Density-matrix conditions for a 10-site piece of the square lattice in the Hubbard model

The sites, with one orbital each, lie on a square grid:

 1   2   3   4   5
     6   7   8   9  10

The 12 nearest-neighbour bonds are 1–2–3–4–5, 6–7–8–9–10, 2–6, 3–7, 4–8 and 5–9. The Hamiltonian is H = −t Σ hᵢⱼ + Σ εᵢnᵢ + U Σ nᵢ↑nᵢ↓, where hᵢⱼ = Σσ (c†ᵢσ cⱼσ + h.c.) hops along a bond. Here t = 1 and U = 8, so energies are in units of t. The site energy εᵢ is −2 on sites 4 and 7, and 0 elsewhere.

We bound E₀, the lowest energy of this finite lattice model with six electrons and any spin, by minimizing ⟨H⟩ under conditions that every two-electron density matrix obeys. The dual solutions are verified in interval arithmetic.

Bounds are rounded outwards (lower ones down, upper ones up). Gaps, gains and their percentages come from the printed numbers, and those marked ≤ are rounded up.

The one-electron levels are −3.624, −2.517, −1.552, −1.220, 0 (twice), 0.287, 0.606, 1.782 and 2.238, so six free electrons close a shell below a gap of 0.332. The best determinant found, with Sᶻ = 1, gives E₀ ≤ −9.316 and a Lanczos vector of spin 1 over 14,400 determinants gives E₀ ≤ −10.830, a correlation energy of 1.514.

Averaged over spin rotations and the symmetry (1↔10, 2↔9, 3↔8, 4↔7, 5↔6), the one- and two-electron density matrices have 1355 distinct entries, which fix ⟨H⟩ and are tied by ⟨Σnᵢ⟩ = 6 and ⟨c†c(Σnᵢ − 6)⟩ = 0. Condition D asks for ⟨A†A⟩ ≥ 0 for every combination A of products cc, which gives blocks of 55 singlet and 45 triplet pairs. Alone, it lets all 15 electron pairs take the ground state of two electrons with the one-body terms divided by 5. That energy is at least −1.2969 for a singlet and −1.2283 for a triplet, so E₀ ≥ 15×(−1.2969) = −19.4535. This puts 4.67 electrons in one orbital.

Q does the same for c†c†, and G for c†c less a constant, with 100 charge and 100 spin operators. T1 and T2 ask for ⟨A†A + AA†⟩ ≥ 0 with A made of ccc or of c†cc, in which three-electron terms cancel. Here their terms lie on at most two sites or on one of the 20 connected triples. Symmetry splits the blocks further.

conditions | largest block | seconds | E₀ ≥ | gap/correlation energy
DQ | 30 | 2.6 | −12.692 | 123%
DG | 50 | 4.1 | −11.491 | 44%
DQG | 50 | 4.2 | −11.395 | 37%
DQG + T1 | 65 | 5.9 | −11.326 | 33%
DQG + T2 terms within a bond | 50 | 4.2 | −11.393 | 37%
DQG + T2 terms on any two sites | 140 | 5.6 | −11.322 | 32%
DQG + T1 + T2 | 200 | 14 | −11.172 | 23%

The optima found violate the missing conditions by these lowest eigenvalues, for A with a unit vector of coefficients over distinct products of spin orbitals.

optimum | Q (singlet, triplet) | G (charge, spin) | T1 (spin ½, 3/2) | T2 (spin ½, 3/2)
D | −1.9, −1.9 | −4.4, −9.3 | −1.8, −1.6 | −7.3, −7.3
DQ | imposed | −0.21, −0.30 | −0.062, −0.0094 | −0.27, −0.26
DG | −0.072, −0.0056 | imposed | −0.048, ≥ 0 | −0.059, −0.016
DQG | imposed | imposed | −0.015, ≥ 0 | −0.037, −0.016
DQG + T1 | imposed | imposed | imposed | −0.028, −0.017

A most violated T2 operator at the DQG optimum has 3%, 65% and 32% of its weight on one, two and three sites. Of the 0.223 that T1 and T2 gain together, T1 alone brings 31% and T2 within bonds 1%. Taking one block out of DQG lowers its unrounded bound by 4.299 for D's singlets, 0.416 for G's spin block, 0.096 for Q's singlets, 0.042 for G's charge block and 0.032 for D's triplets, and by under 0.001 for Q's triplets. Some of the uncertified optimal moments compare with the symmetry-averaged trial state's as follows.

moment | DQ | DQG | all five | trial state
⟨n₁⟩ | 0.450 | 0.510 | 0.534 | 0.580
⟨n₂⟩ | 0.647 | 0.588 | 0.581 | 0.579
⟨n₃⟩ | 0.530 | 0.531 | 0.512 | 0.469
⟨n₄⟩ | 0.862 | 0.854 | 0.866 | 0.871
⟨n₅⟩ | 0.511 | 0.517 | 0.507 | 0.501
⟨n₁↑n₁↓⟩ | 0.0002 | 0.001 | 0.002 | 0.003
⟨n₂↑n₂↓⟩ | 0.004 | 0.015 | 0.018 | 0.019
⟨n₃↑n₃↓⟩ | 0.001 | 0.005 | 0.008 | 0.010
⟨n₄↑n₄↓⟩ | 0.017 | 0.031 | 0.036 | 0.041
⟨n₅↑n₅↓⟩ | 0.001 | 0.003 | 0.006 | 0.008
⟨h₁₂⟩ | 0.912 | 0.871 | 0.879 | 0.886
⟨h₂₃⟩ | 0.763 | 0.688 | 0.705 | 0.675
⟨h₂₆⟩ | 0.820 | 0.764 | 0.750 | 0.744
⟨h₃₄⟩ | 0.690 | 0.654 | 0.645 | 0.544
⟨h₃₇⟩ | 0.731 | 0.679 | 0.662 | 0.687
⟨S₁·S₂⟩ | −0.155 | −0.083 | −0.090 | −0.093
⟨S₂·S₃⟩ | −0.140 | −0.084 | −0.084 | −0.067
⟨S₂·S₆⟩ | −0.158 | −0.097 | −0.088 | −0.083
⟨S₃·S₄⟩ | −0.143 | −0.087 | −0.086 | −0.058
natural occupation 2 | 1.916 | 1.746 | 1.737 | 1.714
natural occupation 3 | 0.955 | 0.941 | 1.000 | 0.979
natural occupation 4 | 0.829 | 0.899 | 0.870 | 0.976
natural occupation 5 | 0.084 | 0.149 | 0.150 | 0.167

As the electron number N varies, the first three rungs give these lower bounds.

N | best determinant | trial spin | E₀ ≤ | DQ | DG | DQG | last gap/correlation energy
2 | −6.33637 | 0 | −6.66008 | −6.66009 | −6.66009 | −6.66009 | ≤0.01%
3 | −7.877 | 1/2 | −8.441 | −8.796 | −8.529 | −8.512 | 13%
4 | −9.284 | 0 | −9.990 | −10.682 | −10.112 | −10.098 | 15%
5 | −9.371 | 1/2 | −10.500 | −11.802 | −10.985 | −10.940 | 39%
6 | −9.316 | 1 | −10.830 | −12.692 | −11.491 | −11.395 | 37%
7 | −9.105 | 1/2 | −10.611 | −13.254 | −11.644 | −11.498 | 59%
8 | −8.834 | 0 | −10.066 | −13.435 | −11.417 | −11.226 | 94%